Bound states of a network with six attractive vertices and three leads

The wires are AB, AE, BD, CF, CK, DE, FI, GJ, IL, JK of length 1; AC, DG, DL, EH, FG of length 2. Half-infinite leads start at D, I and J. A continuous ψ has the energy ∫ψ′² + Σαψ(vertex)², with α = −1 at A, B, E, G, K and L; α = 0 at D, F, H, I and J; α = 1 at C. Count the levels λ = −κ² below the continuum, and bound them.

Bounds on λ and κ are rounded outwards (lower ones down, upper ones up), and for the supersolution κ coth κℓ is rounded down and κ/sinh κℓ up. Percentages and factors come from the printed bounds, and are rounded up.

For given vertex values, named after the vertices, the least energy is approached with ψ linear on the wires and nearly constant on the leads:

3A²/2 + B² + 7C²/2 + 3D² + 3E²/2 + 5F²/2 + G² + H²/2 + 2I² + 2J² + K² + L²/2 − 2AB − AC − 2AE − 2BD − 2CF − 2CK − 2DE − DG − DL − EH − FG − 2FI − 2GJ − 2IL − 2JK
= (1/2)(H − E)² + (B − A − D)² + (E − A − D)² − (1/2)(A + C + 4D)² + 2(I − F/2 − L/2)² + 2(J − G/2 − K/2)² + (1/2)(K − 2C − G)² + 2(C + D − F/2 − G/2)² − (1/2)(G − D + 2F)² + (15/2)(D − L/15)² + (7/2)(F − L/7)² − (11/105)L².

With three negative squares, there are exactly three negative levels.

Cutting every wire at its midpoint lowers all levels, and forcing ψ = 0 at a vertex's neighbours raises the lowest. Either way, each attractive vertex is left at the centre of a star, whose κ solves one equation.

vertex | cut star | pinned star
A, E | κ[2 tanh(κ/2) + tanh(κ)] = 1, κ ≤ 0.745 | unbound: Σ1/ℓ = 5/2 ≥ 1
B, K | κ[2 tanh(κ/2)] = 1, κ ≤ 1.044 | unbound: Σ1/ℓ = 2 ≥ 1
G | κ[tanh(κ/2) + 2 tanh(κ)] = 1, κ ≤ 0.67 | unbound: Σ1/ℓ = 2 ≥ 1
L | κ[tanh(κ/2) + tanh(κ)] = 1, κ ≤ 0.888 | unbound: Σ1/ℓ = 3/2 ≥ 1

So λ₁ ≥ −1.09. No pinned star binds, though the network does.

For given vertex values, the least energy plus κ²∫ψ² is a quadratic form. Its matrix Q has the diagonal α + κ×(leads) + Σκ coth κℓ and the off-diagonals −κ/sinh κℓ. At κ = 0.61, (κ coth κℓ, κ/sinh κℓ) is (1.121, 0.941) for ℓ = 1; (0.726, 0.395) for ℓ = 2. Rounded down and applied to (45, 52, 11, 23, 37, 9, 15, 21, 11, 11, 17, 23), Q gives

A: 1.968×45 − 0.941×(52 + 37) − 0.395×11 = 0.466
B: 1.242×52 − 0.941×(45 + 23) = 0.596
C: 3.968×11 − 0.395×45 − 0.941×(9 + 17) = 1.407
D: 4.304×23 − 0.941×(52 + 37) − 0.395×(15 + 23) = 0.233
E: 1.968×37 − 0.941×(45 + 23) − 0.395×21 = 0.533
F: 2.968×9 − 0.941×(11 + 11) − 0.395×15 = 0.085
G: 1.573×15 − 0.395×(23 + 9) − 0.941×11 = 0.604
H: 0.726×21 − 0.395×37 = 0.631
I: 2.852×11 − 0.941×(9 + 23) = 1.26
J: 2.852×11 − 0.941×(15 + 17) = 1.26
K: 1.242×17 − 0.941×(11 + 11) = 0.412
L: 0.847×23 − 0.395×23 − 0.941×11 = 0.045

Such a positive vector with no negative row (a supersolution) makes Q positive semidefinite, so λ₁ ≥ −0.3721. In general Q has one negative pivot for each level below −κ². Take the pivots from A to L.

At κ = 0.6 they are 1.95, 0.780, 3.83, 3.12, 0.480, 2.70, 1.36, 0.366, 2.48, 2.13, 0.402, 0.022, and at 0.599 the negative one is L's −0.0057, so −0.3600 ≤ λ₁ ≤ −0.3588.
At κ = 0.31 they are 1.63, 0.468, 3.32, 1.32, −4.04, 2.37, 1.09, 0.605, 1.93, 1.45, 0.072, 0.0048, and at 0.309 the negative ones are E's −4.1 and L's −0.00079, so −0.09610 ≤ λ₂ ≤ −0.09548.
At κ = 0.148 they are 1.53, 0.365, 3.09, 0.226, −40.8, 2.26, 0.931, 0.511, 1.68, 1.05, −0.338, 0.00071, and at 0.147 the negative ones are E's −42, K's −0.34 and L's −0.00033, so −0.02191 ≤ λ₃ ≤ −0.02160.

Against those upper bounds, κ² of the deepest cut stars overstates the binding energies by at most a factor of 3.1, a factor of 12 and a factor of 37, and the supersolution, with κ set just above the numerical ground state's, overstates the first by at most 3.8%.

With R the inverse of the zero-energy form's matrix, changing one α by −1/Rᵥᵥ makes that form singular, and a level passes through zero.

vertex | α | Rᵥᵥ | the count becomes
A | −1 | −6/11 | 2 for α ≥ 5/6 ≈ 0.833
B | −1 | −2/11 | 2 for α ≥ 9/2
C | 1 | 0 | 3 for every α
D | 0 | 1/11 | 4 for α < −11
E | −1 | −2/11 | 2 for α ≥ 9/2
F | 0 | 1/11 | 4 for α < −11
G | −1 | −13/11 | 2 for α ≥ −2/13 ≈ −0.154
H | 0 | 20/11 | 4 for α < −11/20 ≈ −0.550
I | 0 | −28/11 | 2 for α ≥ 11/28 ≈ 0.393
J | 0 | −24/11 | 2 for α ≥ 11/24 ≈ 0.458
K | −1 | −35/11 | 2 for α ≥ −24/35 ≈ −0.686
L | −1 | −105/11 | 2 for α ≥ −94/105 ≈ −0.895